Temple's inequality by Wick ordering in two dimensions

(a) A particle in two dimensions has H = −∇² + V with V = x⁴/2 − x²y² + y⁴ (ħ²/2m = 1). E₀ is its lowest energy. Enclose E₀ from the mean and variance of H in a Gaussian.
(b) As in (a), with V = x⁴/2 − x²y² + y⁴ + x².
(c) As in (a), with V = x⁴/2 − x²y² + y⁴ + 4x².

Bounds are rounded outwards (lower ones down, upper ones up), and energy variances are rounded up. Gaps and percentages come from the rounded numbers as printed.

(a) The ground state is unchanged by every reversal of coordinates that keeps V; let E₁ be the next such level. With V₀ = 9x²/16 + 9y²/16,
  V − V₀ = (1/2)(x² − y² − 9/16)² + (1/2)(y² − 9/8)² − 405/512
V₀'s first such excited state is the one that grows as x² times its Gaussian, at 3/4 + 3/4 + 3/2 + 3/2 = 9/2, so E₁ ≥ 9/2 − 405/512 > 37/10 = ρ. If E₁ ≥ ρ, then (H − E₀)(H − ρ) ≥ 0, so a state of mean energy η < ρ and variance σ² gives Temple's bounds η − σ²/(ρ − η) ≤ E₀ ≤ η.

If a Gaussian φ² gives x the variance α, the Wick powers :x²: = x² − α, :x³: = x³ − 3αx and :x⁴: = x⁴ − 6αx² + 3α² are orthogonal, with ⟨(:xⁿ:)²⟩ = n!αⁿ. Mixed powers are their products. In them, the constant term of Hφ/φ is η and the rest gives σ².

Take φ = e^(−x²/2 − y²), with variances (1/2, 1/4). Then
  Hφ/φ = x⁴/2 − x²y² + y⁴ − x² − 4y² + 3
    = (1/2):x⁴: − :x²y²: + :y⁴: + (1/4):x²: − 3:y²: + 31/16
  σ² = (1/2)²(3/2) + (1/16) + (3/32) + (1/4)²(1/2) + 3²(1/8) ≤ 1.69
with 67% of that from :y²:. So η = 31/16 and E₀ ≥ 31/16 − 1.69/(37/10 − 31/16) = 11039/11280 > 0.97.

Take φ = e^(−5x²/8 − 3y²/4), with variances (2/5, 1/3). Then
  Hφ/φ = x⁴/2 − x²y² + y⁴ − 25x²/16 − 9y²/4 + 11/4
    = (1/2):x⁴: − :x²y²: + :y⁴: − (167/240):x²: − (13/20):y²: + 363/200
  σ² = (1/2)²(384/625) + (16/225) + (8/27) + (167/240)²(8/25) + (13/20)²(2/9) ≤ 0.77
with 38% of that from :y⁴:. So η = 363/200 and E₀ ≥ 363/200 − 0.77/(37/10 − 363/200) > 1.40.

So 1.40 ≤ E₀ ≤ 1.82, a gap of 25% of the zero-point energy. Numerically (uncertified) E₀ ≈ 1.704. On the same scale the lower bounds 0.97 and 1.40 miss it by 43% and 18%, and the upper bounds 1.94 and 1.82 by 14% and 6.8%.

(b) With V₀ = x² + y²,
  V − V₀ = (1/2)(x² − y²)² + (1/2)(y² − 1)² − 1/2
V₀'s first such excited state is the one that grows as x² times its Gaussian, at 1 + 1 + 2 + 2 = 6, so E₁ ≥ 6 − 1/2 = 11/2 = ρ.

Take φ = e^(−x² − y²), with variances (1/4, 1/4). Then
  Hφ/φ = x⁴/2 − x²y² + y⁴ − 3x² − 4y² + 4
    = (1/2):x⁴: − :x²y²: + :y⁴: − (5/2):x²: − (11/4):y²: + 79/32
  σ² = (1/2)²(3/32) + (1/64) + (3/32) + (5/2)²(1/8) + (11/4)²(1/8) ≤ 1.86
with 51% of that from :y²:. So η = 79/32 and E₀ ≥ 79/32 − 1.86/(11/2 − 79/32) > 1.855.

Take φ = e^(−3x²/4 − 3y²/4), with variances (1/3, 1/3). Then
  Hφ/φ = x⁴/2 − x²y² + y⁴ − 5x²/4 − 9y²/4 + 3
    = (1/2):x⁴: − :x²y²: + :y⁴: − (7/12):x²: − (7/12):y²: + 20/9
  σ² = (1/2)²(8/27) + (4/81) + (8/27) + (7/12)²(2/9) + (7/12)²(2/9) ≤ 0.571
with 52% of that from :y⁴:. So η = 20/9 and E₀ ≥ 20/9 − 0.571/(11/2 − 20/9) > 2.048.

So 2.048 ≤ E₀ ≤ 2.223, a gap of 8.1% of the zero-point energy. Numerically (uncertified) E₀ ≈ 2.1566. On the same scale the lower bounds 1.855 and 2.048 miss it by 14% and 5.0%, and the upper bounds 2.469 and 2.223 by 14% and 3.1%.

(c) With V₀ = 9x²/4 + 9y²/4,
  V − V₀ = (1/2)(x² − y² + 7/4)² + (1/2)(y² − 1/2)² − 53/32
V₀'s first such excited state is the one that grows as x² times its Gaussian, at 3/2 + 3/2 + 3 + 3 = 9, so E₁ ≥ 9 − 53/32 > 73/10 = ρ.

Take φ = e^(−x² − y²), with variances (1/4, 1/4). Then
  Hφ/φ = x⁴/2 − x²y² + y⁴ − 4y² + 4
    = (1/2):x⁴: − :x²y²: + :y⁴: + (1/2):x²: − (11/4):y²: + 103/32
  σ² = (1/2)²(3/32) + (1/64) + (3/32) + (1/2)²(1/8) + (11/4)²(1/8) ≤ 1.11
with 85% of that from :y²:. So η = 103/32 and E₀ ≥ 103/32 − 1.11/(73/10 − 103/32) > 2.946.

Take φ = e^(−x² − 3y²/4), with variances (1/4, 1/3). Then
  Hφ/φ = x⁴/2 − x²y² + y⁴ − 9y²/4 + 7/2
    = (1/2):x⁴: − :x²y²: + :y⁴: + (5/12):x²: − (1/2):y²: + 99/32
  σ² = (1/2)²(3/32) + (1/36) + (8/27) + (5/12)²(1/8) + (1/2)²(2/9) ≤ 0.425
with 70% of that from :y⁴:. So η = 99/32 and E₀ ≥ 99/32 − 0.425/(73/10 − 99/32) = 64451/21536 > 2.992.

So 2.992 ≤ E₀ ≤ 3.094, a gap of 3.3% of the zero-point energy. Numerically (uncertified) E₀ ≈ 3.0565. On the same scale the lower bounds 2.946 and 2.992 miss it by 3.6% and 2.1%, and the upper bounds 3.219 and 3.094 by 5.3% and 1.2%.